The one-dimensional exponential model of [He–H–H–He]²⁺

Four electrons on a continuous line repel by w(r) = exp(−r/3), in atomic units. Fixed nuclei of charges 2, 1, 1 and 2 at x = −6, −2, 2 and 6 attract each with v(x) = −2 exp(−|x + 6|/3) − exp(−|x + 2|/3) − exp(−|x − 2|/3) − 2 exp(−|x − 6|/3). E is the lowest singlet, and E′ the lowest triplet. Nuclear repulsion is not included.

Bounds, including those on v, orbital energies and Onsager's cost, are rounded outwards (lower ones down, upper ones up). Gaps and the percentage recovered come from the printed numbers.

Cutting the line at ±14 with Neumann conditions can only lower E, and v ≥ −0.165 outside. With one, two, three or four electrons out there, their repulsion dropped and the rest bounded as below, the energy is at least −5.021 − 0.165 = −5.186, −3.713 − 2 × 0.165 = −4.043, −1.873 − 3 × 0.165 = −2.368 or −4 × 0.165 = −0.660. So a lower bound for |x| < 14 holds on the whole line, up to −5.186.

At the nuclei, v(2) = −2 exp(−8/3) − exp(−4/3) − 1 − 2 exp(−4/3) = −1.930 and v(6) = −2 exp(−4) − exp(−8/3) − exp(−4/3) − 2 = −2.370. Inside the cuts, orbitals 1 to 6 have energies of at least −1.873, −1.872, −1.665, −1.577, −1.335, −1.192. Dropping w gives E ≥ −2 × 1.873 − 2 × 1.872 = −7.490.

Onsager: w is positive definite, so the four electrons with countercharges 1.1, 0.6, 0.6 and 1.1 at −6, −2, 2 and 6 have energy ≥ 0, self-terms included. In place of their repulsion, v becomes −0.9 exp(−|x + 6|/3) − 0.4 exp(−|x + 2|/3) − 0.4 exp(−|x − 2|/3) − 0.9 exp(−|x − 6|/3), at a cost of ½(4 + 1.1² + 0.6² + 0.6² + 1.1²)w(0) + 1.68w(4) + 1.32w(8) + 1.21w(12) ≤ 4.127. The new levels inside the cuts give E ≥ −2 × 0.779 − 2 × 0.772 − 4.127 = −7.229, recovering 19% of w's effect (about 1.37).

A preliminary trial state gives E ≤ −6.11. Bazley's inequality w ≥ P[P(w + c)⁻¹P]⁻¹P − c holds for any projection P and shift c > 0. If P keeps the orbital products with energy under the cutoff −6.11 + 6c, all others stay at or above −6.11, and a finite matrix gives the bound. Projected singly, the pairs in the orbitals (1,1,2,2), even or odd under exchange, would trade means for harmonic means:
pair | number | ⟨w⟩ | 1/⟨1/(w + 0.05)⟩ − 0.05
(1,1) even | 1 | 0.355 | 0.092
(1,2) odd | 3 | 0.358 − 0.324 ≈ 0.034 | 0.029
(1,2) even | 1 | 0.358 + 0.324 ≈ 0.682 | 0.604
(2,2) even | 1 | 0.361 | 0.090
First order is about −7.490 + 0.355 + 3 × 0.034 + 0.682 + 0.361 ≈ −5.990. The cutoff −5.81 keeps 166 singlets and gives −6.126. The best trial state's main configurations in the first eight orbitals have these uncertified weights.
orbitals | energy | in that matrix's lowest state | in the best trial state
(1,1,2,2) | −2 × 1.873 − 2 × 1.872 = −7.490 | 0.6469 | 0.6309
(1,2,2,3) | −1.873 − 2 × 1.872 − 1.665 = −7.282 | 0.1511 | 0.1562
(1,1,2,4) | −2 × 1.873 − 1.872 − 1.577 = −7.195 | 0.0600 | 0.0636
(1,2,3,4) | −1.873 − 1.872 − 1.665 − 1.577 = −6.987 | 0.0348 | 0.0358
(1,1,2,6) | −2 × 1.873 − 1.872 − 1.192 = −6.810 | 0.0192 | 0.0190
(1,1,3,3) | −2 × 1.873 − 2 × 1.665 = −7.076 | 0.0114 | 0.0123
(2,2,4,4) | −2 × 1.872 − 2 × 1.577 = −6.898 | 0.0093 | 0.0099
all others | – | 0.0673 | 0.0723

Rayleigh–Ritz with walls at ±14 gives upper bounds, and gaps are relative to w's effect, 1.37.
c | cutoff | Neumann states | lower | upper | gap | time
0.05 | −5.81 | 166 | −6.1255 | −6.1184 | 0.52% | 0.13 s
0.15 | −5.21 | 439 | −6.1231 | −6.1199 | 0.23% | 0.30 s
0.3 | −4.31 | 1277 | −6.1219 | −6.1203 | 0.12% | 2.0 s
With fewer states, Neumann cuts at ±8 give −6.213 inside but only −6.296 outside, and walls there give −6.031. Neumann cuts at ±10 give −6.126 inside and −5.646 outside, and walls there give −6.118. Altogether −6.1219 ≤ E ≤ −6.1203.

The same method encloses the other state.
state | bound without w (inside the cuts) | main orbitals and weight | lower | upper | minus E
lowest triplet | −7.283 | (1,1,2,3), 64% | −6.0492 | −6.0471 | [0.0711, 0.0748]

Moving the four nuclei gives:
spacings | nuclear repulsion | that plus E | E′ − E
3, 3, 3 | 5w(3) + 4w(6) + 4w(9) = 2.5799 | [−4.4815, −4.4789] | [0.1352, 0.1398]
3.5, 3.5, 3.5 | 5w(3.5) + 4w(7) + 4w(10.5) = 2.0657 | [−4.4723, −4.4699] | [0.0978, 0.1028]
4, 4, 4 | 5w(4) + 4w(8) + 4w(12) = 1.66918 | [−4.4528, −4.4511] | [0.0711, 0.0748]
4.5, 4.5, 4.5 | 5w(4.5) + 4w(9) + 4w(13.5) = 1.3592 | [−4.4311, −4.4277] | [0.0502, 0.0567]
5.5, 5.5, 5.5 | 5w(5.5) + 4w(11) + 4w(16.5) = 0.9180 | [−4.3867, −4.3826] | [0.0230, 0.0333]
The total rises at each step outwards.